The saturation field of the spin-1 Heisenberg J₁–J₂ chain with three-site exchange

Each site n ∈ ℤ has a spin Sₙ of length 1 (ħ = 1), and

H = H₀ − h Sᶻ_total, with H₀ = Σₙ [−Sₙ·Sₙ₊₁ + 1.5 Sₙ·Sₙ₊₂ − 0.25 {Sₙ·Sₙ₊₁, Sₙ₊₁·Sₙ₊₂}],

where braces are an anticommutator. Bracket h_sat, the least h at which the polarized state is a ground state.

Bounds are rounded outwards (lower ones down, upper ones up), sometimes with a tiny safety margin. Excesses come from the printed numbers, and the one after “up to” is rounded up.

The polarized state has ⟨H₀⟩ = −1 + 1.5 × 1 − 0.25 × 2 = 0 per site. A magnon (one spin lowered by a step) of momentum k costs h + T(k), with T(k) = 0.5 − 3 cos k + 2.5 cos 2k.

With u = cos k, h + T = h + 5u² − 3u − 2. This is h at k = 0 and h + 6 at k = π. Over all k, the largest root in h occurs at cos k = 3/10. Below it a magnon lowers the energy, so h_sat ≥ h₁ = 2.45, where h + T = 5(u − 0.3)².

N magnons that change H₀ by E prove h_sat ≥ −E/N. A site named twice is lowered twice. On Bloch sums of the magnon pairs S₁S₂, S₁S₄, S₁S₆ and S₁S₈ with momentum π, H₀ changes by [[−3, 2.5, 0, 0], [2.5, 1, 2.5, 0], [0, 2.5, 1, 2.5], [0, 0, 2.5, 1]], with lowest level at most −4.5239, so h_sat ≥ 2.2619, not yet above h₁. Each row below limits the span from the first magnon to the last, in sites, which cramps the larger N.

N | greatest span | states | momentum | mean span | h_sat ≥ | above h₁?
2 | 48 | 49 | 0.81π | 13.0 | 2.4476 | no
3 | 24 | 324 | 0.76π | 10.7 | 2.4304 | no
4 | 12 | 430 | 0.28π | 6.9 | 2.3304 | no
5 | 8 | 378 | 0.19π | 5.5 | 2.1225 | no
6 | 6 | 216 | 0.64π | 4.9 | 1.7988 | no

From above, H is the sum of the translates of

K = −(1/2) (S₁·S₂ + S₂·S₃) + (3/2) S₁·S₃ − (1/4) {S₁·S₂, S₂·S₃} − h[(1/3) (Sᶻ₁ + Sᶻ₂ + Sᶻ₃)],

whose polarized state lies below all its states with 1, 2, 3 and 4 magnons beyond h ≈ 5.25000, 3.547, 2.365 and 1.773 respectively (no larger number needs more than the highest of these), so h_sat ≤ 5.25001. Longer runs of sites, and added terms that cancel between translates, give these upper bounds:

cluster | equal shares | best terms added | excess over 2.45 | time
S₁S₂S₃ | 5.25001 | 2.75001 | 12% | 0.08 s
S₁…S₄ | 3.255 | 2.75001 | 12% | 0.1 s
S₁…S₅ | 3.281 | 2.545 | 3.9% | 0.3 s

So 2.45 ≤ h_sat ≤ 2.545, which leaves open an excess of up to 3.9% over h₁. The upper bound comes from the row S₁…S₅, by a separate certificate that is not printed.

With coupling g on {Sₙ·Sₙ₊₁, Sₙ₊₁·Sₙ₊₂}, and 2, 3 and 4 magnons kept within spans of only 32, 16 and 10 sites, which can understate or hide their binding:

g | h₁ | reached at | from 2 to 4 magnons | best upper bound on S₁…S₅
−0.125 | 289/88 ≈ 3.2841 | cos k = 5/22 | no clear gain | 3.4367
−0.375 | 121/72 ≈ 1.6806 | cos k = 7/18 | 1.6848 (N = 2) | 1.7780
−0.5 | 1 | cos k = 1/2 | 1.0627 (N = 4) | 1.2100
−0.75 | 1/12 | cos k = 5/6 | 0.1676 (N = 4) | 0.4473